Certified correlations of the spin-½ Heisenberg ladder with unequal diagonals

Each cell n ∈ ℤ has spins aₙ and bₙ of length ½ (ħ = 1), and

H = Σₙ [aₙ·aₙ₊₁ + bₙ·bₙ₊₁ − 0.5 aₙ·bₙ + 1.5 aₙ·bₙ₊₁ + 0.75 bₙ·aₙ₊₁].

Bound the mean of O = aₙ·aₙ₊₂, averaged over n, in every ground state, and then other correlations.

Bounds, including those on probabilities, are rounded outwards (lower ones down, upper ones up). Widths and probabilities come from the printed bounds.

The spectrum of O runs from −0.75 to 0.25. A matrix-product state of bond dimension χ = 48 has energy at most U = −1.6563 per cell. A ground state of H is a trial state for H + tΣₙO, so if that operator's energy is at least L(t), then t⟨O⟩ ≥ L(t) − U.

For t = 1, that operator is the sum of the translates of

K = 0.65 a₁·a₂ + 0.35 a₂·a₃ + 0.25 b₁·b₂ + 0.75 b₂·b₃ − 0.6 a₁·b₁ + 0.8 a₂·b₂ − 0.7 a₃·b₃ + 1.1 a₁·b₂ + 0.4 a₂·b₃ + 0.75 b₂·a₃ + a₁·a₃.

The sectors of K begin at −1.573 for total spin 0, −1.572 for 1, −1.059 for 2 and 1.1875 for 3. So ⟨O⟩ ≥ (−1.573 + 1.6563)/1 ≥ 0.083.

Averaged over translations, any state's density matrix on the consecutive sites a₁, b₁, a₂, b₂, a₃, b₃, a₄, b₄, a₅, b₅ (written a₁…b₅) has equal marginals on its first and last eight spins. Minimizing the energy over all such matrices, at round values of t picked with hindsight from the optimization below, gives:

t | L(t) | ⟨O⟩
−5 | −2.855 | ≤ 0.240
−2 | −2.132 | ≤ 0.238
−1 | −1.901 | ≤ 0.245
0.5 | −1.593 | ≥ 0.126
1 | −1.525 | ≥ 0.131
2 | −1.603 | ≥ 0.026

With t optimized for each side, and shown rounded, the interval closes as follows. Each row rests on separate certificates, which are not printed. At infinite t, H drops out, which leaves a bound on O alone, such as an end of its spectrum. Widths are fractions of the operator's spectral range.

best cluster tried of each length, by L(0) | L(0) | best t (lower, upper) | ⟨O⟩ | width | time
a₁…a₃ | −1.950 | 1.15, −∞ | −0.046 to 0.25 | 30% | 0.07 s
a₁…b₃ | −1.750 | 0.8446, −∞ | 0.116 to 0.25 | 13% | 0.09 s
a₁…a₄ | −1.747 | 0.91, −∞ | 0.125 to 0.25 | 13% | 0.1 s
a₁…b₄ | −1.747 | 0.93, −∞ | 0.130 to 0.25 | 12% | 0.2 s
a₁…a₅ | −1.688 | 0.79, −2.4 | 0.134 to 0.241 | 11% | 0.4 s
a₁…b₅ | −1.686 | 0.76714, −2.4 | 0.136 to 0.238 | 10% | 1 s

Without any U, a₁…b₅ allows −0.501 to 0.25; with U = −1.187 (χ = 1), −0.192 to 0.25; with U = −1.385 (χ = 2), −0.080 to 0.25; with U = −1.626 (χ = 4), 0.101 to 0.246.

The same method bounds other means. The last two columns, from the density matrix that gives L(0) and from the trial state, are uncertified.

operator | spectral range | proved on a₁…b₅ | width | at L(0) | trial state
aₙ·aₙ₊₁ | 1 | −0.384 to −0.270 | 11% | −0.334 | −0.323
aₙ·bₙ | 1 | 0.213 to 0.25 | 3.7% | 0.240 | 0.237
aₙ·bₙ₊₁ | 1 | −0.556 to −0.361 | 20% | −0.460 | −0.469
bₙ·aₙ₊₁ | 1 | −0.372 to −0.179 | 19% | −0.277 | −0.249
bₙ·aₙ₊₂ | 1 | 0.106 to 0.232 | 13% | 0.187 | 0.140
aₙ·aₙ₊₂ | 1 | 0.136 to 0.238 | 10% | 0.200 | 0.169
aₙ·bₙ₊₂ | 1 | 0.180 to 0.243 | 6.3% | 0.220 | 0.203
bₙ·aₙ₊₃ | 1 | −0.284 to −0.057 | 23% | −0.199 | −0.101
aₙ·aₙ₊₃ | 1 | −0.306 to −0.078 | 23% | −0.195 | −0.121

These averages over n have consequences. The spins aₙ and aₙ₊₁ are entangled for at least some n, as −0.27 < −0.25, the limit for separable states, and form a singlet with mean probability 52.0 to 63.4%. The spins aₙ and bₙ₊₁ are entangled for at least some n, as −0.361 < −0.25, and form a singlet with mean probability 61.1 to 80.6%.